Raising a lower bound with dressed operators: 6 electrons in 6 orbitals of the molecule [CH3][GeH]([CH3])[NH2]

The molecule C₂H₉GeN (SMILES [CH3][GeH]([CH3])[NH2], with its heavy atoms numbered from the left). Bond lengths in Å: Ge–N 1.83; Ge–H8 1.51. We keep 6 electrons in 6 localized RHF/def2-SVP orbitals, and freeze the other 54. Filled in the mean field: 1 = σ(Ge–N), 2 = σ(Ge–H8), 3 = sp(N). Empty: 4 = σ*(Ge–N), 5 = σ*(Ge–H8), 6 = outer sp(N). Outer orbitals lie beyond the valence shells.

Let a_p and b_p remove an up and a down electron from orbital p, and E_pq = a_p†a_q + b_p†b_q. Then H = Σ h_pq E_pq + ½ Σ (pq|rs) (E_pq E_rs − δ_qr E_ps) is defined by these rounded integrals, with h_pq = h_qp and (pq|rs) = (qp|rs) = (rs|pq). Any others are set to zero. That can drop small repulsion integrals. With that and the rounding, this H is only a model of the active space. Energies are in millihartree.
h11 = −2927, h22 = −2075, h33 = −2529, h44 = −1753, h55 = −1463, h66 = −1345, h12 = −92, h13 = −163, h14 = 288, h15 = 25, h16 = −19, h23 = −23, h24 = −117, h25 = −45, h26 = 3, h34 = 39, h35 = 60, h36 = 414, h45 = −170, h46 = −38, h56 = −61
(11|11) = 689, (11|22) = 266, (11|33) = 527, (11|44) = 469, (11|55) = 298, (11|66) = 481, (22|22) = 580, (22|33) = 215, (22|44) = 302, (22|55) = 490, (22|66) = 221, (33|33) = 659, (33|44) = 378, (33|55) = 239, (33|66) = 575, (44|44) = 401, (44|55) = 317, (44|66) = 361, (55|55) = 458, (55|66) = 240, (66|66) = 536
(13|13) = 49, (14|14) = 100, (15|15) = 13, (16|16) = 20, (24|24) = 20, (25|25) = 112, (34|34) = 17, (36|36) = 130, (45|45) = 26, (46|46) = 22
(11|12) = 11, (11|13) = 15, (11|14) = −115, (11|15) = −26, (11|16) = 14, (11|24) = 33, (11|25) = 41, (11|34) = −17, (11|35) = −18, (11|36) = −127, (11|45) = 56, (11|56) = 22, (22|13) = 11, (22|14) = 33, (22|15) = 30, (22|25) = −80, (22|56) = −24, (33|13) = 41, (33|14) = −124, (33|15) = −29, (33|16) = −10, (33|24) = 26, (33|25) = 24, (33|35) = −35, (33|36) = −160, (33|45) = 47, (33|46) = 28, (33|56) = 33, (44|14) = −41, (44|25) = 40, (44|34) = −12, (44|36) = −78, (44|45) = 21, (55|14) = 27, (55|15) = 23, (55|25) = −59, (55|36) = −17, (55|56) = −19, (66|13) = 34, (66|14) = −111, (66|15) = −25, (66|24) = 22, (66|25) = 22, (66|35) = −29, (66|36) = −140, (66|45) = 41, (66|46) = 24, (66|56) = 28
(12|25) = 11, (13|14) = −10, (13|16) = −17, (13|34) = −17, (13|36) = −18, (13|46) = 27, (14|15) = 22, (14|35) = 14, (14|36) = 70, (14|45) = −16, (14|56) = −13, (15|36) = 16, (16|34) = 14, (16|46) = −14, (24|45) = 19, (34|36) = 12, (35|36) = 18, (36|45) = −17, (36|56) = −16

E₀ is the lowest energy of this finite-basis H for 6 electrons with total spin 0. ⟨H⟩ is linear in the moments γ_pq = ⟨E_pq⟩ and Γ(pq|rs) = ⟨E_pq E_rs⟩ − δ_qr γ_ps, the spin-free one- and two-electron reduced density matrices (RDMs). As H is real, we can take the state to be real, with γ_pq = γ_qp and Γ(pq|rs) = Γ(rs|pq) = Γ(qp|sr). Minimizing ⟨H⟩ over all values of the moments that meet a chosen set of necessary conditions is a semidefinite program, and gives a lower bound (the variational 2-RDM method, or bootstrap).

Our operators are the excitations E_pq, the triplet excitations M_pq = √6 b_p†a_q, the singlet pairs S_pq = b_q a_p + b_p a_q, the triplet pairs T_pq = √6 a_q a_p, the hole pairs S† and T†, and c_p = √2 a_p and c†. The square roots only clear fractions. Averaging a state over all directions of its spin leaves γ and Γ unchanged, so we always do so, for trial states too. Then γ and Γ determine the averages of our operators' products, through ⟨a_p†a_q⟩ = γ_pq/2, ⟨a_p†b_r†b_s a_q⟩ = [2Γ(pq|rs) + Γ(ps|rq)]/6 and ⟨a_p†a_r†a_s a_q⟩ = [Γ(pq|rs) − Γ(ps|rq)]/6, and the same with a and b exchanged.

The N-representability conditions that we impose are:
- Sum rules, two for the number of electrons and one for the total spin: Σ γ_pp = 6, Σ_r Γ(pq|rr) = 5γ_pq and Σ_r Γ(pr|rq) = −γ_pq.
- The square O†O has ⟨O†O⟩ ≥ 0 for every real combination O of the operators in a chosen basis, so that their moment matrix ⟨A†B⟩ is positive semidefinite. It has a block for each type of operator, and the constant 1 counts as type E. Complete blocks give the P (S, T), Q (S†, T†) and G (E, M) conditions.

For a cubic operator O, the three-body terms cancel in the anticommutator {O†, O} = O†O + OO†, which we take as its square. So ⟨{O†, O}⟩ ≥ 0 is one more condition on the same moments (Erdahl). Cubic operators in the basis get blocks of their own, with entries ⟨{A†, B}⟩. The blocks Ec and Ma hold the products E_pq c_r (spin 1/2) and M_pq a_r (spin 3/2), and if complete they give the T2 condition. Sc and Ta hold S_pq c_r (spin 1/2) and T_pq a_r (spin 3/2), and give T1. Not all are independent, as S_pq c_r + S_qr c_p + S_rp c_q = 0.

This H is small enough to diagonalize, so we do that first. To make a trial state, we take the main kets of the exact lowest state, and optimize and round their amplitudes. This trial state, which we don't normalize, gives an upper bound. In its kets, pq creates the singlet pair a_p†b_q† + a_q†b_p†, and pp creates a_p†b_p†.
ψ = 1000|11 22 33⟩ − 86|11 33 55⟩ − 59|22 33 44⟩ − 57|11 22 66⟩ − 27|11 22 34⟩ − 23|14 22 36⟩ + 18|11 22 35⟩ − 14|11 22 44⟩ − 13|11 22 36⟩ − 13|22 33 45⟩ − 12|11 22 56⟩ + 12|15 22 33⟩ − 11|11 33 44⟩ + 10|13 22 46⟩ − 10|14 22 35⟩ − 7|13 22 44⟩ − 7|15 22 36⟩ + 7|16 22 33⟩ − 6|12 33 55⟩ − 6|22 33 55⟩ − 6|22 33 66⟩ − 5|11 25 33⟩ + 5|11 55 66⟩ + 5|22 44 66⟩ + 5|33 44 55⟩ − 4|11 22 46⟩ − 4|12 33 44⟩ + 3|14 22 33⟩ + 3|22 36 44⟩ − 2|11 23 55⟩ − 2|11 26 33⟩ + 2|11 34 55⟩ + 2|14 22 66⟩ + 2|14 36 55⟩ + 2|22 33 46⟩ + |11 23 44⟩ − |11 23 46⟩ + |11 24 35⟩ + |11 24 36⟩ + |11 33 45⟩ − |11 36 45⟩ + |11 44 55⟩ − |12 33 45⟩ − |13 22 66⟩ + |13 44 55⟩ − |13 46 55⟩ + |14 22 56⟩ − |14 33 55⟩ + |15 33 44⟩ − |16 22 44⟩ − |16 33 55⟩ + |22 35 44⟩ + |22 36 45⟩ + |22 44 56⟩ + |22 45 66⟩ + |24 33 55⟩
Its energy is U ≈ −9234.986, and its correlation energy, counted from its first ket, is 35. The orbitals hold 1.99, 1.98, 1.99, 0.01, 0.02 and 0.01 electrons. By the gap we mean U minus the lower bound, and by a gain or loss a rise or fall of the lower bound. We also use E₀ to judge our progress and decide when to stop.

We start with every linear and quadratic operator in the basis. The bound is then −9236.664.

The solver's cost grows with the size of the moment matrix, so here we add dressed operators: fixed combinations of up to 8 terms, each of which takes only one row. To find candidates, we take the matrix that each cubic block would have if it were complete, as 1 − θ times its value at the minimizer plus θ times its value in ψ. We search it for small submatrices with a negative eigenvalue, and round the lowest eigenvectors of the most promising. There are three ways to use each: imposing only its own square, adding it to the basis as one operator, so that it can mix with the others in its block, and adding each of its terms separately. Each way includes the one before. At each step we try each candidate as one operator, and keep the one that gains most. Afterwards we compare the three ways for the winner and a random sample of the others. Choices are made before rounding, and ties or very near ties are broken arbitrarily. Gains, losses and computed bounds follow from the rounded gaps, so a very small gain or loss shows as zero. Moments, matrix entries, weights and other diagnostics are each rounded from unrounded values, so they can disagree in the last digits, or show as zero when small. Numbers are computed in floating point unless they are called proved. Proved bounds are rounded outwards, and the windows between them come from the printed numbers, as do percentages. By the minimizer we mean the optimal moments, taken near their analytic centre if they aren't unique.

The dual solution is a certificate: it writes ⟨H⟩ as the bound plus nonnegative terms, such as weighted squares. A term's slack is its value in ψ, so the slacks add up to the gap and show where the bound, or ψ, falls short. In a tight certificate, an operator's square can therefore have a large weight only if the operator nearly annihilates ψ. A certificate's split into squares isn't unique, so squares that we quote in different places can come from different splits. If a square averages to −v at the minimizer, forcing it up to zero should raise the bound by about kv²/2, where k is its stiffness. A new operator often gains more than that, since it allows other squares too. One extra solve gives the stiffness of every square: 1/k = gᵀ(∇²Φ)⁻¹g, where g is the gradient of that average with respect to the independent moments, and Φ = −μ Σ log det is the interior-point solver's barrier, summed over the blocks and scalar inequalities, at the central path's point with μ = gap/200.

Step 1. The gap is 1.678. We try 17 candidates, and show 4.
Slack in each block or other part of the certificate, leaving out any that rounds to zero: E 0.95, M 0.30, S 0.13, S† 0.20, T 0.04, T† 0.06.
Terms with most slack, taking at most one from each block: the square of E22 + 0.93 E55 + 0.4 E44 − 2.37 + … with weight 333 has 0.39; the square of M66 + 0.79 M33 + 0.39 M56 + 0.33 M46 + … with weight 32 has 0.11.
The off-diagonal moments that lower the minimizer's energy most, relative to ψ, are Γ(36|36) = −0.121 (−0.113 in ψ; coefficient 130 in ⟨H⟩, counting every term with this moment), Γ(14|14) = −0.122 (−0.117 in ψ; coefficient 100 in ⟨H⟩), Γ(14|35) = −0.056 (−0.039 in ψ; coefficient 28 in ⟨H⟩) and Γ(24|24) = −0.037 (−0.022 in ψ; coefficient 20 in ⟨H⟩).
θ | O | ⟨{O†, O}⟩ | in ψ | k | kv²/2 | gain from its square | as one operator | as separate terms
0.7 | E15c2 − 0.6 E35c2 + 0.2 E32c5 − 0.01 E43c2 + 0.01 E51c2 + 0.01 E61c2 | −0.0058 | 0.0013 | 5000 | 0.084 | 0.085 | 0.085 | 0.089
0 | S22c4 − 0.6 S22c6 − 0.5 S11c4 + 0.4 S35c1 − 0.2 S11c5 + 0.1 S55c4 − 0.05 S55c6 | −0.018 | 0.061 | 110 | 0.018 | 0.016 | 0.016 | 0.032
0.7 | S16c3 − 0.7 S36c1 + 0.4 S33c4 + 0.3 S11c4 − 0.02 S33c1 + 0.01 S46c5 − 0.01 S66c5 | −0.012 | 0.0009 | 2200 | 0.16 | 0.188 | 0.188 | 0.220
0.7 | T24a5 − 0.01 T12a3 | −0.0042 | 0.00004 | 18000 | 0.16 | 0.141 | 0.141 | 0.146
We keep S16c3 − 0.7 S36c1 + 0.4 S33c4 + 0.3 S11c4 − 0.02 S33c1 + 0.01 S46c5 − 0.01 S66c5. Since S11c4 takes an electron from the nearly empty σ*(Ge–N), and its adjoint puts an electron into the nearly full σ(Ge–N), both nearly annihilate ψ, and its square averages to only 0.010 there.

Step 2. The gap is 1.490. We try 18 candidates, and show 5.
θ | O | ⟨{O†, O}⟩ | in ψ | k | kv²/2 | gain from its square | as one operator | as separate terms
0 | M21a5 + 0.7 M12a5 + 0.5 M21a4 − 0.5 M23a5 − 0.4 M32a4 − 0.1 M51a2 − 0.04 M52a3 | −0.022 | 0.039 | 240 | 0.058 | 0.047 | 0.047 | 0.135
0 | S22c4 − 0.6 S11c4 − 0.4 S22c6 + 0.4 S35c1 − 0.2 S11c5 + 0.1 S55c4 − 0.04 S55c6 + 0.02 S22c3 | −0.022 | 0.050 | 160 | 0.039 | 0.036 | 0.121 | 0.154
0 | S22c4 − 0.6 S11c4 + 0.5 S35c1 + 0.1 S55c4 + 0.03 S22c3 | −0.011 | 0.047 | 220 | 0.013 | 0.014 | 0.106 | 0.131
0.7 | T24a5 − 0.01 T12a3 | −0.0013 | 0.00004 | 17000 | 0.014 | 0.019 | 0.019 | 0.022
0.7 | T24a5 + 0.64 T34a6 + 0.3 T12a4 − 0.3 T14a5 − 0.2 T23a6 + 0.15 T15a6 − 0.02 T45a6 | −0.0040 | 0.00052 | 8100 | 0.065 | 0.065 | 0.065 | 0.120
We keep S22c4 − 0.6 S11c4 − 0.4 S22c6 + 0.4 S35c1 − 0.2 S11c5 + 0.1 S55c4 − 0.04 S55c6 + 0.02 S22c3. To see why S22c6 and S55c6 go together, note that (S22c6)†|11 33 55⟩ = (S55c6)†|11 22 33⟩. These kets have amplitudes −86 and 1000 in ψ, so they cancel in the adjoint of S22c6 + 0.086 S55c6. Its square averages to 0.044 in ψ, against 0.10 for S22c6 alone.

Step 3. The gap is 1.369. We try 18 candidates, and show 5.
The minimizer has Γ(45|45) = 0.0048 (0.0026 in ψ; coefficient 26 in ⟨H⟩) and Γ(22|55) = 0.0041 (0.0046 in ψ). For A = S55c2, B = S44c2 and C = S25c4,
⟨{A†, A}⟩ = 8 − 4γ22 − 8γ55 + 4Γ(22|55) + 4Γ(55|55) = 0.0022
⟨{A†, B}⟩ = 4Γ(45|45) = 0.0192, ⟨{B†, B}⟩ = 8 − 4γ22 − 8γ44 + 4Γ(22|44) + 4Γ(44|44) = 0.062
⟨{A†, C}⟩ = 2γ45 + 2Γ(24|52) − 2Γ(45|55) = −0.002, ⟨{B†, C}⟩ = 2γ45 − 2Γ(22|45) − 2Γ(24|52) − 2Γ(44|45) = −0.002, ⟨{C†, C}⟩ = 4 − 2γ22 − 2γ44 − 2γ55 + Γ(22|44) + 2Γ(22|55) + 2Γ(25|52) + Γ(44|55) = 0.00
So O = A − 0.3B + 0.2C has ⟨{O†, O}⟩ = −0.0043, against 0.0037 in ψ.
θ | O | ⟨{O†, O}⟩ | in ψ | k | kv²/2 | gain from its square | as one operator | as separate terms
0 | M12a5 + 0.8 M21a5 + 0.7 M21a2 + 0.7 M21a4 − 0.2 M32a4 − 0.1 M23a5 − 0.06 M51a2 | −0.010 | 0.013 | 830 | 0.042 | 0.040 | 0.040 | 0.058
0.7 | S55c2 + 0.7 S25c4 − 0.7 S45c2 − 0.2 S44c2 − 0.02 S11c2 + 0.01 S23c1 | −0.0073 | 0.0013 | 1700 | 0.045 | 0.052 | 0.060 | 0.130
0 | S55c2 − 0.3 S44c2 + 0.2 S25c4 | −0.0043 | 0.0037 | 5300 | 0.049 | 0.043 | 0.053 | 0.080
0.7 | T24a5 − 0.01 T12a3 | −0.0011 | 0.00004 | 18000 | 0.011 | 0.012 | 0.012 | 0.015
0.7 | T24a5 + 0.52 T34a6 + 0.33 T12a4 − 0.31 T14a5 − 0.2 T23a6 + 0.12 T34a5 − 0.02 T45a6 | −0.0029 | 0.00040 | 9200 | 0.039 | 0.037 | 0.037 | 0.063
We keep S55c2 + 0.7 S25c4 − 0.7 S45c2 − 0.2 S44c2 − 0.02 S11c2 + 0.01 S23c1. Note that S45c2|22 33 45⟩ = S11c2|11 22 33⟩. These kets have amplitudes −13 and 1000 in ψ, so they cancel in S45c2 + 0.013 S11c2. Its square averages to 0.00055 in ψ, against 0.0019 for S45c2 alone.

Step 4. The gap is 1.309. We try 17 candidates, and show 5.
θ | O | ⟨{O†, O}⟩ | in ψ | k | kv²/2 | gain from its square | as one operator | as separate terms
0 | E55c5 − 0.9 E22c5 + 0.45 E11c5 + 0.45 E33c5 + 0.24 E52c2 | −0.0095 | 0.021 | 500 | 0.023 | 0.016 | 0.016 | 0.024
0.7 | E15c2 − 0.7 E35c2 + 0.2 E65c2 + 0.04 E44c5 − 0.01 E43c2 + 0.01 E51c2 + 0.005 E61c2 | −0.0030 | 0.0012 | 5000 | 0.023 | 0.024 | 0.024 | 0.027
0 | M54a5 + M55a6 − 0.6 M33a5 − 0.3 M13a5 − 0.03 M35a6 + 0.02 M51a3 | −0.0069 | 0.0050 | 1800 | 0.043 | 0.046 | 0.046 | 0.048
0.7 | M22a3 + 0.06 M12a3 − 0.05 M21a3 − 0.004 M52a3 − 0.003 M24a5 | −0.00054 | 0.000083 | 22000 | 0.003 | 0.003 | 0.003 | 0.004
0.7 | T24a5 − 0.01 T12a3 | −0.00093 | 0.000044 | 18000 | 0.008 | 0.008 | 0.008 | 0.011
We keep M54a5 + M55a6 − 0.6 M33a5 − 0.3 M13a5 − 0.03 M35a6 + 0.02 M51a3. Note that (M55a6)†|11 22 35⟩ = (M35a6)†|11 22 33⟩. These kets have amplitudes 18 and 1000 in ψ, so they cancel in the adjoint of M55a6 − 0.018 M35a6. Its square averages to 0.0038 in ψ, against 0.0057 for M55a6 alone.

Step 5. The gap is 1.263. We try 17 candidates, and show 5.
The minimizer has γ44 = 0.0150 (0.0135 in ψ) and Γ(22|44) = 0.022 (0.026 in ψ). For A = T24a5 and B = T12a3,
⟨{A†, A}⟩ = 6 − 3γ22 − 3γ44 − 3γ55 + Γ(22|44) + Γ(22|55) − Γ(24|42) − Γ(25|52) + Γ(44|55) − Γ(45|54) = 0.0002
⟨{A†, B}⟩ = −Γ(14|35) + Γ(15|34) = 0.082, ⟨{B†, B}⟩ = 6 − 3γ11 − 3γ22 − 3γ33 + Γ(11|22) + Γ(11|33) − Γ(12|21) − Γ(13|31) + Γ(22|33) − Γ(23|32) = 5.89
So O = A − 0.01B has ⟨{O†, O}⟩ = −0.00085, against 0.000044 in ψ.
θ | O | ⟨{O†, O}⟩ | in ψ | k | kv²/2 | gain from its square | as one operator | as separate terms
0 | M54a5 + 0.5 M51a5 + 0.4 M31a5 − 0.3 M52a5 + 0.2 M11a5 − 0.03 M34a5 − 0.02 M14a5 | −0.0044 | 0.0028 | 4800 | 0.046 | 0.045 | 0.070 | 0.074
0 | S15c4 + 0.8 S44c1 − 0.8 S45c1 − 0.8 S55c1 − 0.7 S34c1 − 0.05 S22c1 | −0.0079 | 0.017 | 200 | 0.006 | 0.006 | 0.010 | 0.029
0 | T24a5 − 0.01 T12a3 | −0.00085 | 0.000044 | 17000 | 0.006 | 0.007 | 0.007 | 0.008
0.7 | T23a5 + 0.9 T23a6 + 0.5 T12a5 − 0.4 T12a4 − 0.3 T23a4 − 0.1 T13a5 − 0.04 T12a3 | −0.0046 | 0.00038 | 1200 | 0.013 | 0.012 | 0.012 | 0.027
0.7 | T24a5 + 0.4 T12a5 − 0.1 T23a4 − 0.02 T12a3 | −0.0014 | 0.00014 | 20000 | 0.020 | 0.024 | 0.024 | 0.053
We keep M54a5 + 0.5 M51a5 + 0.4 M31a5 − 0.3 M52a5 + 0.2 M11a5 − 0.03 M34a5 − 0.02 M14a5. Note that (M54a5)†|11 22 35⟩ = (M34a5)†|11 22 33⟩. These kets have amplitudes 18 and 1000 in ψ, so they cancel in the adjoint of M54a5 − 0.018 M34a5. Its square averages to 0.0036 in ψ, against 0.0055 for M54a5 alone.

Step 6. The gap is 1.193. We try 15 candidates, and show 5.
Off the diagonal, the energy is lowered most by Γ(11|36) = −0.045 (−0.049 in ψ; coefficient −254 in ⟨H⟩), Γ(36|36) = −0.118 (−0.113 in ψ; coefficient 130 in ⟨H⟩), Γ(11|25) = −0.025 (−0.018 in ψ; coefficient 82 in ⟨H⟩) and Γ(33|36) = −0.0249 (−0.0265 in ψ; coefficient −320 in ⟨H⟩).
The minimizer has γ55 = 0.0175 (0.0171 in ψ) and Γ(45|45) = 0.0041 (0.0026 in ψ; coefficient 26 in ⟨H⟩). For A = S55c2 and B = S44c2,
⟨{A†, A}⟩ = 8 − 4γ22 − 8γ55 + 4Γ(22|55) + 4Γ(55|55) = 0.0016
⟨{A†, B}⟩ = 4Γ(45|45) = 0.0164, ⟨{B†, B}⟩ = 8 − 4γ22 − 8γ44 + 4Γ(22|44) + 4Γ(44|44) = 0.073
So O = A − 0.2B has ⟨{O†, O}⟩ = −0.0020, against 0.0011 in ψ.
θ | O | ⟨{O†, O}⟩ | in ψ | k | kv²/2 | gain from its square | as one operator | as separate terms
0 | M12a5 + M21a2 + 0.9 M21a4 + 0.8 M21a5 − 0.2 M32a4 − 0.1 M23a5 − 0.06 M51a2 | −0.011 | 0.012 | 520 | 0.031 | 0.027 | 0.036 | 0.052
0 | M22a4 − 0.9 M32a5 − 0.8 M22a5 + 0.5 M42a4 | −0.0048 | 0.0063 | 1000 | 0.012 | 0.008 | 0.010 | 0.027
0 | S55c2 − 0.2 S44c2 | −0.0020 | 0.0011 | 9000 | 0.018 | 0.020 | 0.024 | 0.028
0 | T34a6 + 0.7 T24a5 + 0.4 T12a4 + 0.3 T15a6 − 0.02 T45a6 | −0.0030 | 0.0010 | 3700 | 0.017 | 0.013 | 0.013 | 0.023
0.7 | T34a6 + 0.8 T24a5 − 0.4 T14a5 + 0.3 T12a4 + 0.1 T15a6 + 0.1 T34a5 − 0.02 T45a6 | −0.0036 | 0.00055 | 6000 | 0.039 | 0.037 | 0.037 | 0.050
We keep T34a6 + 0.8 T24a5 − 0.4 T14a5 + 0.3 T12a4 + 0.1 T15a6 + 0.1 T34a5 − 0.02 T45a6. Note that (T34a6)†|11 22 35⟩ = (T45a6)†|11 22 33⟩. These kets have amplitudes 18 and 1000 in ψ, so they cancel in the adjoint of T34a6 − 0.018 T45a6. Its square averages to 0.0015 in ψ, against 0.0034 for T34a6 alone.

Step 7. The gap is 1.156. We try 16 candidates, and show 6.
Terms with most slack: the square of E14 + E36 + 0.77 E22 − 1.77 + … with weight 202 has 0.16; the square of S16c3 − 0.7 S36c1 + 0.41 S11c4 + 0.4 S33c4 + … with weight 43 has 0.09.
The minimizer has γ55 = 0.0177 (0.0171 in ψ) and Γ(45|45) = 0.0041 (0.0026 in ψ; coefficient 26 in ⟨H⟩). For A = S55c2, B = S56c2 and C = S44c2,
⟨{A†, A}⟩ = 8 − 4γ22 − 8γ55 + 4Γ(22|55) + 4Γ(55|55) = 0.0018
⟨{A†, B}⟩ = −4γ56 + 2Γ(22|56) + 4Γ(55|56) = 0.0007, ⟨{B†, B}⟩ = 4 − 2γ22 − 2γ55 − 2γ66 + Γ(22|55) + Γ(22|66) + 2Γ(55|66) + 2Γ(56|65) = 0.001
⟨{A†, C}⟩ = 4Γ(45|45) = 0.0165, ⟨{B†, C}⟩ = 4Γ(45|46) = −0.002, ⟨{C†, C}⟩ = 8 − 4γ22 − 8γ44 + 4Γ(22|44) + 4Γ(44|44) = 0.074
So O = A − 0.3B − 0.2C has ⟨{O†, O}⟩ = −0.0024, against 0.0014 in ψ.
θ | O | ⟨{O†, O}⟩ | in ψ | k | kv²/2 | gain from its square | as one operator | as separate terms
0 | S55c2 − 0.2 S44c2 | −0.0019 | 0.0011 | 8400 | 0.015 | 0.016 | 0.018 | 0.022
0 | S55c2 − 0.6 S56c2 + 0.4 S45c2 − 0.3 S44c2 + 0.2 S22c5 − 0.01 S33c2 | −0.0057 | 0.0028 | 3500 | 0.057 | 0.058 | 0.064 | 0.101
0 | S55c2 − 0.3 S56c2 − 0.2 S44c2 | −0.0024 | 0.0014 | 9100 | 0.026 | 0.029 | 0.034 | 0.036
0 | T13a6 + 0.01 T45a6 | −0.00072 | 0.000044 | 17000 | 0.004 | 0.005 | 0.005 | 0.011
0 | T14a6 − 0.7 T12a5 − 0.5 T14a5 + 0.3 T15a6 + 0.2 T23a4 + 0.02 T12a3 − 0.01 T45a6 | −0.0036 | 0.0017 | 2100 | 0.014 | 0.010 | 0.011 | 0.022
0 | T24a5 − 0.4 T13a4 − 0.01 T12a3 − 0.01 T45a6 | −0.0013 | 0.00029 | 11000 | 0.009 | 0.005 | 0.005 | 0.021
We keep S55c2 − 0.6 S56c2 + 0.4 S45c2 − 0.3 S44c2 + 0.2 S22c5 − 0.01 S33c2. Since S22c5 takes an electron from the nearly empty σ*(Ge–H8), and its adjoint puts an electron into the nearly full σ(Ge–H8), both nearly annihilate ψ, and its square averages to only 0.010 there.

Step 8. The gap is 1.092. We try 16 candidates, and show 5.
The minimizer has γ24 = −0.0016 (0.0001 in ψ; coefficient −234 in ⟨H⟩) and Γ(24|44) = 0.0015 (0.0001 in ψ; coefficient 0 in ⟨H⟩). For A = M32a5, B = M22a4, C = M22a5 and D = M42a4,
⟨{A†, A}⟩ = 3γ33 − 2Γ(22|33) + Γ(22|55) − Γ(23|32) − Γ(25|52) − 2Γ(33|55) − Γ(35|53) = 0.0004
⟨{A†, B}⟩ = −2Γ(23|54) − Γ(24|53) = 0.0007, ⟨{B†, B}⟩ = 3γ22 − 3Γ(22|22) − Γ(22|44) − 2Γ(24|42) = 0.0011
⟨{A†, C}⟩ = 3γ23 − 3Γ(22|23) − 2Γ(23|55) − Γ(25|53) = −0.0007, ⟨{B†, C}⟩ = −Γ(22|45) − 2Γ(24|52) = −0.0007, ⟨{C†, C}⟩ = 3γ22 − 3Γ(22|22) − Γ(22|55) − 2Γ(25|52) = 0.0010
⟨{A†, D}⟩ = −2Γ(34|45) − Γ(35|44) = 0.0024, ⟨{B†, D}⟩ = 3γ24 − 3Γ(22|24) − 3Γ(24|44) = −0.0046, ⟨{C†, D}⟩ = −2Γ(24|45) − Γ(25|44) = 0.0031, ⟨{D†, D}⟩ = 3γ44 − Γ(22|44) − 2Γ(24|42) − 3Γ(44|44) = 0.015
So O = A − 0.9B + 0.6C − 0.5D has ⟨{O†, O}⟩ = −0.0043, against 0.0066 in ψ.
θ | O | ⟨{O†, O}⟩ | in ψ | k | kv²/2 | gain from its square | as one operator | as separate terms
0 | M53a6 + 0.8 M41a4 − 0.8 M43a6 − 0.7 M31a3 + 0.5 M51a6 + 0.5 M53a4 + 0.4 M33a6 + 0.04 M41a3 | −0.0064 | 0.0053 | 670 | 0.014 | 0.014 | 0.015 | 0.034
0.7 | M33a6 + 0.7 M53a6 − 0.4 M43a6 − 0.4 M44a6 + 0.27 M33a5 − 0.2 M33a4 − 0.035 M34a6 + 0.02 M35a6 | −0.0041 | 0.0015 | 1500 | 0.013 | 0.011 | 0.016 | 0.034
0 | M32a5 − 0.9 M22a4 + 0.6 M22a5 − 0.5 M42a4 | −0.0043 | 0.0066 | 1000 | 0.009 | 0.008 | 0.011 | 0.018
0 | S34c1 + 0.8 S45c1 − 0.5 S15c4 − 0.3 S13c4 + 0.3 S24c1 + 0.3 S55c1 + 0.03 S33c1 + 0.02 S22c1 | −0.0078 | 0.0048 | 690 | 0.021 | 0.022 | 0.038 | 0.069
0 | S34c1 + 0.6 S45c1 − 0.3 S13c4 + 0.3 S24c1 + 0.03 S33c1 | −0.0036 | 0.0042 | 1800 | 0.012 | 0.012 | 0.021 | 0.037
We keep S34c1 + 0.8 S45c1 − 0.5 S15c4 − 0.3 S13c4 + 0.3 S24c1 + 0.3 S55c1 + 0.03 S33c1 + 0.02 S22c1.

Step 9. The gap is 1.054. We try 16 candidates, and show 6.
The minimizer has γ44 = 0.0146 (0.0135 in ψ) and Γ(11|26) = −0.016 (−0.008 in ψ; coefficient 0 in ⟨H⟩). For A = T24a5, B = T14a6, C = T12a4 and D = T15a6,
⟨{A†, A}⟩ = 6 − 3γ22 − 3γ44 − 3γ55 + Γ(22|44) + Γ(22|55) − Γ(24|42) − Γ(25|52) + Γ(44|55) − Γ(45|54) = 0.0004
⟨{A†, B}⟩ = Γ(12|65) − Γ(15|62) = 0.0014, ⟨{B†, B}⟩ = 6 − 3γ11 − 3γ44 − 3γ66 + Γ(11|44) + Γ(11|66) − Γ(14|41) − Γ(16|61) + Γ(44|66) − Γ(46|64) = 0.0023
⟨{A†, C}⟩ = −3γ15 − Γ(12|25) − Γ(14|45) + Γ(15|22) + Γ(15|44) = −0.0024, ⟨{B†, C}⟩ = 3γ26 − Γ(11|26) + Γ(12|61) + Γ(24|46) − Γ(26|44) = 0.0005, ⟨{C†, C}⟩ = 6 − 3γ11 − 3γ22 − 3γ44 + Γ(11|22) + Γ(11|44) − Γ(12|21) − Γ(14|41) + Γ(22|44) − Γ(24|42) = 0.006
⟨{A†, D}⟩ = −Γ(12|64) + Γ(14|62) = −0.0003, ⟨{B†, D}⟩ = −3γ45 + Γ(11|45) − Γ(14|51) + Γ(45|66) − Γ(46|65) = −0.0078, ⟨{C†, D}⟩ = Γ(25|46) − Γ(26|45) = 0.000, ⟨{D†, D}⟩ = 6 − 3γ11 − 3γ55 − 3γ66 + Γ(11|55) + Γ(11|66) − Γ(15|51) − Γ(16|61) + Γ(55|66) − Γ(56|65) = 0.031
So O = A − 0.8B + 0.4C − 0.2D has ⟨{O†, O}⟩ = −0.0028, against 0.00083 in ψ.
θ | O | ⟨{O†, O}⟩ | in ψ | k | kv²/2 | gain from its square | as one operator | as separate terms
0 | M61a6 − 0.9 M23a6 + 0.5 M63a4 − 0.3 M23a5 + 0.02 M24a6 − 0.02 M25a6 − 0.02 M52a3 + 0.01 M61a3 | −0.0046 | 0.0049 | 650 | 0.007 | 0.005 | 0.007 | 0.020
0.7 | M22a3 + 0.05 M12a3 − 0.05 M21a3 − 0.005 M52a3 − 0.002 M24a5 − 0.002 M62a3 | −0.00038 | 0.000063 | 17000 | 0.001 | 0.001 | 0.001 | 0.012
0 | S55c2 + 0.9 S24c5 − 0.6 S45c2 − 0.3 S35c2 − 0.2 S14c2 − 0.2 S44c2 + 0.02 S12c3 − 0.01 S11c2 | −0.0045 | 0.0023 | 1500 | 0.015 | 0.014 | 0.024 | 0.063
0 | T14a6 − 0.9 T24a5 − 0.7 T12a5 + 0.4 T23a4 − 0.3 T12a6 + 0.2 T15a6 + 0.02 T12a3 | −0.0061 | 0.0023 | 880 | 0.016 | 0.012 | 0.012 | 0.027
0 | T14a6 + T23a5 − 0.9 T12a5 + 0.6 T15a6 − 0.4 T34a5 | −0.0049 | 0.0022 | 740 | 0.009 | 0.006 | 0.007 | 0.011
0 | T24a5 − 0.8 T14a6 + 0.4 T12a4 − 0.2 T15a6 | −0.0028 | 0.00083 | 1200 | 0.005 | 0.004 | 0.004 | 0.006
We keep S55c2 + 0.9 S24c5 − 0.6 S45c2 − 0.3 S35c2 − 0.2 S14c2 − 0.2 S44c2 + 0.02 S12c3 − 0.01 S11c2.

Step 10. The gap is 1.030. We try 16 candidates, and show 5.
Slack by part: E 0.37, M 0.16, S 0.09, S† 0.08, T 0.04, T† 0.04, Ma 0.08, Sc 0.16, Ta 0.01.
θ | O | ⟨{O†, O}⟩ | in ψ | k | kv²/2 | gain from its square | as one operator | as separate terms
0 | E15c2 − 0.7 E35c2 − 0.2 E12c5 + 0.1 E44c5 − 0.01 E43c2 + 0.01 E51c2 + 0.01 E61c2 + 0.01 E63c2 | −0.00084 | 0.0014 | 3900 | 0.001 | 0.002 | 0.002 | 0.002
0 | M22a3 + 0.3 M21a4 − 0.3 M23a4 − 0.2 M21a6 + 0.1 M12a3 | −0.0015 | 0.0016 | 5100 | 0.006 | 0.005 | 0.006 | 0.010
0 | S36c4 − 0.9 S44c1 + 0.8 S12c4 − 0.8 S15c4 + 0.6 S35c4 − 0.6 S56c1 − 0.3 S66c1 + 0.03 S12c3 | −0.0081 | 0.011 | 240 | 0.008 | 0.006 | 0.013 | 0.042
0 | S36c4 − 0.9 S15c4 − 0.9 S44c1 + 0.6 S35c4 − 0.6 S56c1 + 0.5 S12c4 − 0.3 S66c1 | −0.0051 | 0.010 | 310 | 0.004 | 0.004 | 0.014 | 0.030
0 | T23a5 − 0.8 T13a6 + 0.8 T34a6 + 0.4 T15a6 − 0.3 T34a5 − 0.2 T23a4 − 0.02 T45a6 | −0.0054 | 0.0024 | 920 | 0.013 | 0.010 | 0.011 | 0.034
We keep S36c4 − 0.9 S15c4 − 0.9 S44c1 + 0.6 S35c4 − 0.6 S56c1 + 0.5 S12c4 − 0.3 S66c1.

With 10 dressed operators, the bound is −9236.002 and the gap is 1.016. We stop here to keep the program small. The operators' squares alone would leave a gap of 1.128, and their separate terms (59 operators) would leave 0.714.
For comparison, a greedy search with up to 10 plain operators, which also adds many operators at once and prunes them, picks these, with the gap after each: T13a6 → 1.602; T45a6 → 1.532; S44c2 and S55c2 → 1.455; T15a6, T34a5 and T34a6 → 1.373; S45c2 → 1.355; S11c2 → 1.329; S34c2 → 1.303.

Completing every cubic block would leave a gap of 0.082.

The sum-of-squares certificate for the conditions that we chose, rounded to rational numbers and verified in exact arithmetic, proves E₀ ≥ −9236.003. These are some of its main squares:
weight | operator | slack
401 | E36 + 0.36 E14 + 0.35 E22 − 0.89 + … | 0.11
263 | E14 + 0.28 E22 + 0.28 E15 − 0.72 + … | 0.07
154 | S22† − 0.42 S25† + 0.09 S55† + 0.05 S12† + … | 0.02
91 | E46 + 0.98 E13 − 0.6 E11 + 1.47 + … | 0.08
80 | S55 + 0.39 S44 − 0.33 S25 + 0.1 S14 + … | 0.04
65 | M36 + 0.38 M14 + 0.15 M15 + 0.08 M35 + … | 0.02

With the trial state, we have proved −9236.003 ≤ E₀ ≤ −9234.986, a window of 1.017, or 2.9% of ψ's correlation energy. Our earlier diagonalization gave E₀ ≈ −9235.040, so the lower bound is off by 0.963 and the upper by 0.054.